Exact dimer ground states of a spin-½ chain with two dimers per cell

Each cell n ∈ ℤ has spins aₙ, bₙ, cₙ and dₙ of length ½ (ħ = 1), in that order. With Tₙ = aₙ + bₙ and Uₙ = cₙ + dₙ,

H = D + λV, D = Σₙ [0.5 Tₙ² + 0.5 Uₙ²], V = Σₙ [cₙ·Tₙ₊₁ − cₙ₊₁·Uₙ + dₙ₊₁·Uₙ].

Singlets on these dimers have energy 0. Bracket the range −λ₋ ≤ λ ≤ λ₊ in which no state is lower.

Bounds are rounded outwards (lower ones down, upper ones up). Percentages come from the printed bounds.

If C is a spin, or a sum of spins, outside a dimer of total spin T, and has length at most ℓ, then −r T²/2 ≤ C·T ≤ ℓ T²/2, with r = 1 for ℓ = ½ and ℓ + 1 otherwise, the triplet being the worst case. H ≥ 0 as long as each dimer's term in D pays for its terms in λV.

For λ > 0, the terms of V, grouped by dimer, obey cₙ₋₁·Tₙ ≥ −Tₙ²/2 and dₙ₊₁·Uₙ − cₙ₊₁·Uₙ ≥ −(1 + 1/2) Uₙ²/2, so λ₊ ≥ 2/3. H is also the sum of the translates of

0.26 T₂² + 0.24 T₃² + 0.41 U₁² + 0.09 U₂² + λ[0.54 c₁·T₂ + 0.46 c₂·T₃ − 0.5 c₂·U₁ − 0.5 c₃·U₂ + d₂·U₁],

which on c₁…c₃ first turns negative at |λ| = 0.7957 for total spin ½, 0.7162 for 3/2, 1.1216 for 5/2 and 1.9066 for 7/2 (and no sooner for any other), so λ₊ ≥ 0.716.

Any state with ⟨λV⟩ < 0 wins once |λ| > ⟨D⟩/|⟨V⟩|. Trial states that gained little or nothing are left out. As a product state that repeats every cell, couple a₁ with b₁ to a singlet, so that ⟨a₁·b₁⟩ = −3/4; likewise c₁ with d₂. Per cell this has ⟨D⟩ = 3/4 and ⟨V⟩ = −3/4, so λ₊ ≤ 1. The best state of a finite run, with singlets elsewhere, gives λ₊ ≤ 0.8574 on c₁…d₃ (total spin 1). Matrix-product states of bond dimension χ give λ₊ ≤ 0.50560/0.61447 ≤ 0.8229 (χ = 8), 0.46792/0.58878 ≤ 0.7948 (χ = 16) and 0.47113/0.59344 ≤ 0.7939 (χ = 32). Sharing each term among its copies in a cluster, equally or optimally, gives these lower bounds on λ₊:

best cluster tried of each length | equal shares | optimized | short of 0.7939 by | time
c₁…d₂ | 0.4999 | 0.707 | 11% | 0.02 s
b₁…d₂ | 0.4999 | 0.707 | 11% | 0.02 s
a₁…d₂ | 0.4999 | 0.707 | 11% | 0.03 s
c₁…c₃ | 0.582 | 0.716 | 9.8% | 0.06 s
c₁…d₃ | 0.571 | 0.753 | 5.2% | 0.2 s
b₁…d₃ | 0.571 | 0.753 | 5.2% | 0.7 s
a₁…d₃ | 0.571 | 0.753 | 5.2% | 3 s

So 0.753 ≤ λ₊ ≤ 0.7939. The lower bound comes from the row c₁…d₃, and the upper from the state with χ = 32, by separate certificates that are not printed.

For λ < 0, the terms of −V, grouped by dimer, obey −cₙ₋₁·Tₙ ≥ −(1/2) Tₙ²/2 and cₙ₊₁·Uₙ − dₙ₊₁·Uₙ ≥ −(1 + 1/2) Uₙ²/2, so λ₋ ≥ 2/3.

As a product state that repeats every cell, couple a₁ with b₁ to a singlet, so that ⟨a₁·b₁⟩ = −3/4; likewise d₁ with c₂. Per cell this has ⟨D⟩ = 3/4 and ⟨V⟩ = 3/4, so λ₋ ≤ 1. Finite runs give λ₋ ≤ 0.8574 on c₁…d₃ (total spin 1). Matrix-product states give λ₋ ≤ 0.49713/0.60350 ≤ 0.8238 (χ = 8), 0.46836/0.58932 ≤ 0.7948 (χ = 16) and 0.47116/0.59347 ≤ 0.794 (χ = 32). Clusters give these lower bounds on λ₋:

best cluster tried of each length | equal shares | optimized | short of 0.794 by | time
c₁…d₂ | 0.4999 | 0.707 | 11% | 0.02 s
b₁…d₂ | 0.4999 | 0.707 | 11% | 0.03 s
a₁…d₂ | 0.4999 | 0.707 | 11% | 0.04 s
c₁…c₃ | 0.653 | 0.732 | 7.8% | 0.07 s
c₁…d₃ | 0.571 | 0.753 | 5.2% | 0.2 s
b₁…d₃ | 0.571 | 0.753 | 5.2% | 0.9 s
a₁…d₃ | 0.571 | 0.753 | 5.2% | 4 s

So 0.753 ≤ λ₋ ≤ 0.794. The lower bound comes from the row c₁…d₃, and the upper from the state with χ = 32, by separate certificates that are not printed.